A triangle in the magnetic field B = 3

The vertices are (0, 0), (4, 4) and (0, 3). Bound the lowest eigenvalue λ₁ of the continuum (−i∇ − A)², with curl A = B and hard walls.

Bounds, including that on |A|, are rounded outwards (lower ones down, upper ones up). Percentages come from the printed bounds.

The flux is 3×6/2π = 2.86 quanta. Take A = B(0.2x − 0.6y + 1, 0.4x − 0.2y).

corner | A/B | squared
(0, 0) | (1, 0) | 1
(4, 4) | (−0.6, 0.8) | 1
(0, 3) | (−0.8, −0.6) | 1

So |A| ≤ 1B, and by the triangle inequality no √λₙ moves faster than 1 per unit of B. If the bound so carried for level n exceeds Ritz value n − 1, Lehmann–Goerisch restores tight lower bounds below n. Each step thus spends at least one level. At B = 0, where Lehmann–Goerisch starts the chain from Liu's bound on a higher level, 4.5903 ≤ λ₁ ≤ 4.5904. Each row carries one bound to the next field, checks it against the Ritz value below it, and encloses λ₁ there.

at the old B | new B | carried bound | Ritz | λ₁
λ₂₁ ≥ 59.00 | 0.14 | (√59.00 − 0.14)² ≥ 56.86 | λ₂₀ ≤ 55.00 | 4.591 to 4.592
λ₂₀ ≥ 54.49 | 0.16 | (√54.49 − 0.02)² ≥ 54.19 | λ₁₉ ≤ 53.06 | 4.592 to 4.593
λ₁₈ ≥ 51.55 | 0.32 | (√51.55 − 0.16)² ≥ 49.27 | λ₁₇ ≤ 48.28 | 4.597 to 4.598
λ₁₇ ≥ 47.92 | 0.46 | (√47.92 − 0.14)² ≥ 46.00 | λ₁₆ ≤ 45.50 | 4.604 to 4.605
λ₁₆ ≥ 45.05 | 0.56 | (√45.05 − 0.1)² ≥ 43.71 | λ₁₅ ≤ 43.16 | 4.611 to 4.612
λ₁₅ ≥ 42.82 | 0.6 | (√42.82 − 0.04)² ≥ 42.29 | λ₁₄ ≤ 41.73 | 4.615 to 4.616
λ₁₄ ≥ 41.44 | 0.82 | (√41.44 − 0.22)² ≥ 38.65 | λ₁₃ ≤ 38.27 | 4.636 to 4.637
λ₁₃ ≥ 38.04 | 0.92 | (√38.04 − 0.1)² ≥ 36.81 | λ₁₂ ≤ 36.50 | 4.648 to 4.649
λ₁₂ ≥ 36.23 | 1.18 | (√36.23 − 0.26)² ≥ 33.16 | λ₁₁ ≤ 32.91 | 4.685 to 4.686
λ₁₁ ≥ 32.70 | 1.34 | (√32.70 − 0.16)² ≥ 30.89 | λ₁₀ ≤ 30.75 | 4.713 to 4.714
λ₁₀ ≥ 30.56 | 1.52 | (√30.56 − 0.18)² ≥ 28.60 | λ₉ ≤ 28.33 | 4.748 to 4.749
λ₉ ≥ 28.25 | 1.8 | (√28.25 − 0.28)² ≥ 25.35 | λ₈ ≤ 25.19 | 4.811 to 4.812
λ₈ ≥ 25.12 | 1.94 | (√25.12 − 0.14)² ≥ 23.73 | λ₇ ≤ 23.49 | 4.846 to 4.847
λ₇ ≥ 23.46 | 2.3 | (√23.46 − 0.36)² ≥ 20.10 | λ₆ ≤ 19.94 | 4.949 to 4.950
λ₆ ≥ 19.91 | 2.6 | (√19.91 − 0.3)² ≥ 17.32 | λ₅ ≤ 17.16 | 5.047 to 5.048
λ₅ ≥ 17.14 | 2.86 | (√17.14 − 0.26)² ≥ 15.05 | λ₄ ≤ 14.92 | 5.141 to 5.142
λ₄ ≥ 14.90 | 3 | (√14.90 − 0.14)² ≥ 13.83 | λ₃ ≤ 11.50 | 5.19591 to 5.19592

After 17 steps with 526 quintic functions (3.3 s), 5.19591 ≤ λ₁ ≤ 5.19592, a width of 0.0017% of the magnetic shift, which is about 5.19592 − 4.5903 = 0.60562. Also 8.242 ≤ λ₂ ≤ 8.243 and 11.49 ≤ λ₃ ≤ 11.50. The Landau bound λ₁ ≥ B reaches 58% of λ₁, and the diamagnetic bound, which is the field-free 4.5903, reaches 88%. Uncertified, the field-free state has the position covariance C ≈ [0.188, 0.072; 0.072, 0.169], so its shift B² det C/tr C ≈ 0.670 in the best linear gauge is 1.11 times the true one.